Be³⁺ in a spherical cavity with a screening cloud and a Robin wall: local-energy bounds

In atomic units, H = −½∇² − 4/r + 6 − 2r² acts in the 3D continuum region r < 1, with ∂ψ/∂r = −½ψ at r = 1. The terms after the first two are the potential of a uniform cloud of charge −4 that fills the ball. Bound E, the lowest level with ℓ = 1, from both sides. Levels are counted within that sector.

Bounds are rounded outwards (lower ones down, upper ones up). Gaps come from the printed numbers.

Put r = x and write the radial function as r f(x). On 0 < x < 1,
  Hf = [−x f″ − 4f′ − (8 − 12x + 4x³)f]/(2x).
The boundary condition is f′(1) = −(3/2)f(1). If f > 0 inside, E lies between the extremes of the local energy e = Hf/f (Barta). For e to stay finite, f needs f′(0) = −2f(0) (the cusp).

For f = a₀ + a₁x + a₂x² that means 2a₀ + a₁ = 0 and 3a₀ + 5a₁ + 7a₂ = 0, so f = 1 − 2x + x². It has a multiple zero at an end, and gives no two-sided bound.

Degree 3 allows:
  f = 9 − 18x + 18x² − 7x³,
  f′ = −18 + 36x − 21x²,
  f″ = 36 − 42x,
  2x·Hf = 72x − 234x² + 236x³ − 12x⁴ − 72x⁵ + 28x⁶,
  e = (36 − 117x + 118x² − 6x³ − 36x⁴ + 14x⁵)/(9 − 18x + 18x² − 7x³).
Expand both polynomials in x^j(1 − x)^(5 − j):
j | numerator | denominator | ratio
0 | 36 | 9 | 4.00
1 | 63 | 27 | 2.33
2 | 10 | 36 | 0.28
3 | 6 | 29 | 0.21
4 | 18 | 13 | 1.38
5 | 9 | 2 | 4.50
The denominators are positive, so f has no other zero and e is a weighted mean of the ratios. Rows 3 and 5, rounded outwards, prove 0.20 ≤ E ≤ 4.50. Subdivision sharpens that to 1.07 ≤ E ≤ 4.50, with e least near x = 0.60.

Degree 7 does better:
  f = 362 − 724x + 852x² − 682x³ + 376x⁴ − 144x⁵ + 33x⁶ − 3x⁷,
  f′ = −724 + 1704x − 2046x² + 1504x³ − 720x⁴ + 198x⁵ − 21x⁶,
  f″ = 1704 − 4092x + 4512x² − 2880x³ + 990x⁴ − 126x⁵,
  2x·Hf = 1616x − 3228x² + 3704x³ − 2536x⁴ + 474x⁵ + 946x⁶ − 1084x⁷ + 540x⁸ − 132x⁹ + 12x¹⁰,
  e = (808 − 1614x + 1852x² − 1268x³ + 237x⁴ + 473x⁵ − 542x⁶ + 270x⁷ − 66x⁸ + 6x⁹)/(362 − 724x + 852x² − 682x³ + 376x⁴ − 144x⁵ + 33x⁶ − 3x⁷).
Expand both polynomials in x^j(1 − x)^(9 − j):
j | numerator | denominator | ratio
0 | 808 | 362 | 2.23204
1 | 5658 | 2534 | 2.23283
2 | 18028 | 8092 | 2.22788
3 | 34376 | 15418 | 2.22960
4 | 42945 | 19244 | 2.23160
5 | 36286 | 16258 | 2.23189
6 | 20668 | 9261 | 2.23172
7 | 7620 | 3414 | 2.23199
8 | 1641 | 735 | 2.23265
9 | 156 | 70 | 2.22857
Rows 2 and 1, rounded outwards, prove 2.22787 ≤ E ≤ 2.23284. Subdivision sharpens that to 2.22857 ≤ E ≤ 2.23212, with e least at x = 1.

The next level in the sector is Δ ≈ 12.4 higher. Polynomials fitted to flatten e about a numerical solution's energy, checked exactly, give:
degree | lower | upper | gap/Δ | seconds
4 | 1.93 | 2.54 | 0.049 | 0.009
6 | 2.2296 | 2.2325 | 2.3e-4 | 0.01
8 | 2.23099 | 2.23113 | 1.1e-5 | 0.01
10 | 2.2310594 | 2.2310610 | 1.3e-7 | 0.02

At E ≈ 2.231 the eigenfunction's series begins 1 − 2x + 2.35x² − 1.88x³ + 1.03x⁴ − 0.361x⁵, and f/362 begins 1 − 2x + 2.35x² − 1.88x³ + 1.04x⁴ − 0.398x⁵. The printed f of degree 7 has ⟨r⟩ ≈ 0.7566, against 0.7566 for the eigenfunction (both uncertified). Its bounds are 2.9e-4 Δ apart, while its mean energy agrees with E to 1e-8 Δ.

Local-energy bounds on the lowest level at four values of ℓ:
ℓ | lower | upper
0 | −2.825 | −2.824
1 | 2.231 | 2.232
2 | 6.141 | 6.142
3 | 11.020 | 11.021
So E lies above the lowest level of ℓ = 0, and below every level of ℓ = 2 and 3.